Is there a gap in a qubit chain with the move 1000 ↔ 1111?

Each site of an infinite chain has the states |0⟩, |1⟩, and H = Σhᵢ, where hᵢ acts on 4 consecutive sites as P₁ + P₂, with orthogonal projectors on
P₁: 2|1000⟩ − |1111⟩
P₂: |1100⟩
Bound Δ, the infimum of the positive spectrum over all finite defects and domain walls between zero-energy states.

All bounds are rounded outwards (lower ones down, upper ones up). The percentage width comes from the printed bounds.

Up to period 3, the repeating patterns on which no term acts are 0, 01, 001 and 011.

Upper bounds. H maps a finite defect in such patterns only to other shapes and positions of it, and any positive level among these is at least Δ. A search of hundreds of defects for low levels gave these examples:
- …000 111 1010… and …000 1000 0101… form a closed class, which stays in place. On it 5H = [[1,−2], [−2,4]]. Here there is 1 zero mode, and the next level is 1.
- …000 10000 0101… and …000 11110 0101… form a closed class, which stays in place. On it 5H = [[4,−2], [−2,6]]. Here the lowest level is (5 − √5)/5 ≤ 0.5528.
- …000 100 0101…, …000 1111 1010… and …000 11000 0101… form a closed class, which stays in place. On it 5H = [[4,−2,0], [−2,2,−2], [0,−2,9]]. Here the lowest level is (5 − √21)/5 ≤ 0.0834849.

On 5 sites, h₁+h₂ splits the strings on which it acts into connected classes:
01000 01111 (and 1 more with this spectrum): [[4,−2], [−2,1]]/5, eigenvalues 0, 1
01100 (and 2 more with this spectrum): 1
10001 11000 11111: [[4,0,−2], [0,9,−2], [−2,−2,2]]/5, characteristic polynomial (x − 1)(25x² − 50x + 4), eigenvalues (5 − √21)/5, 1, (5 + √21)/5

On 7 sites, h₁+h₂+h₃+h₄ has these classes:
0001000 0001111 (and 8 more with this spectrum): [[4,−2], [−2,1]]/5, eigenvalues 0, 1
0001100 (and 16 more with this spectrum): 1
0010001 0011000 0011111 (and 3 more with this spectrum): [[4,0,−2], [0,9,−2], [−2,−2,2]]/5, characteristic polynomial (x − 1)(25x² − 50x + 4), eigenvalues (5 − √21)/5, 1, (5 + √21)/5
0100000 0111100 (and 1 more with this spectrum): [[4,−2], [−2,6]]/5, characteristic polynomial 5x² − 10x + 4, eigenvalues (5 − √5)/5, (5 + √5)/5
0100011 0110001 0111000 0111111 (and 1 more with this spectrum): [[4,0,0,−2], [0,9,0,−2], [0,0,9,−2], [−2,−2,−2,3]]/5, characteristic polynomial (x − 1)(5x − 9)(25x² − 55x + 8), eigenvalues (11 − √89)/10, 1, 9/5, (11 + √89)/10
1000000 1000111 1100011 1110001 1111000 1111111: [[4,0,0,0,−2,0], [0,4,0,0,0,−2], [0,0,9,0,0,−2], [0,0,0,9,0,−2], [−2,0,0,0,10,−2], [0,−2,−2,−2,−2,4]]/5, characteristic polynomial (5x − 9)(625x⁵ − 3875x⁴ + 8650x³ − 8420x² + 3448x − 432), eigenvalues 0.217, 0.687, 1.02, 9/5, …
1000100 1100000 1111100: [[4,0,−2], [0,9,−2], [−2,−2,7]]/5, characteristic polynomial 25x³ − 100x² + 119x − 40, eigenvalues 0.571, 1.34, 2.09

Lower bounds. Let εₘ be the least nonzero level of m consecutive terms with open ends. Terms more than 3 apart commute, so their products are ≥ 0, and ‖h‖ ≤ 1. Squaring the block and adding its translates, as Knabe did, then gives Δ ≥ (mεₘ − 3²)/(m − 3), which no length below makes positive. More flexibly, a semidefinite program makes Σᵢⱼhᵢhⱼ/(m − |i − j|) − γΣhᵢ/m + Y⊗1 − 1⊗Y ≥ 0 on the block, where Y acts on the excited states of m − 1 terms, within each class of strings that they connect. Over all translates Y cancels and only distant products are missing, so H² ≥ γH and Δ ≥ γ.
m | largest matrix | εₘ ≥ | in the class of | unknowns in Y | γ | seconds
4 | 6 | 0.0834 | 0010001 | 36 | 0.0657 | 0.1
5 | 9 | 0.0834 | 00010001 | 103 | 0.0834848 | 0.2
6 | 13 | 0.0834 | 000010001 | – | not run | 0.03
7 | 19 | 0.0834 | 0000010001 | – | not run | 0.06
8 | 28 | 0.0834 | 00000010001 | – | not run | 0.1
9 | 41 | 0.0834 | 000000010001 | – | not run | 0.3

What mattered at m = 5. Each version of that inequality is limited by a worst block state (uncertified), whose products at distance 0, 1, … add up to about the best γ, in units of its energy. With Y = 0 it has 11, 17, 17, 33, 22% of its energy on successive terms (averaged over degenerate states), whereas Y forces equal shares.
version | % of its energy in the leading parts of h | products by distance | γ
Y = 0 | P₁: 52, P₂: 48 | 1.000, −1.146, ≈0, ≈0, ≈0 | none
no products beyond distance 3 | P₁: 52, P₂: 48 | 1.0000, −0.9165, ≈0, ≈0 | 0.0834848
full | P₁: 52, P₂: 48 | 1.0000, −0.9165, ≈0, ≈0, ≈0 | 0.0834848

So 0.0834848 ≤ Δ ≤ 0.0834849, a width of under 0.001% of the upper bound.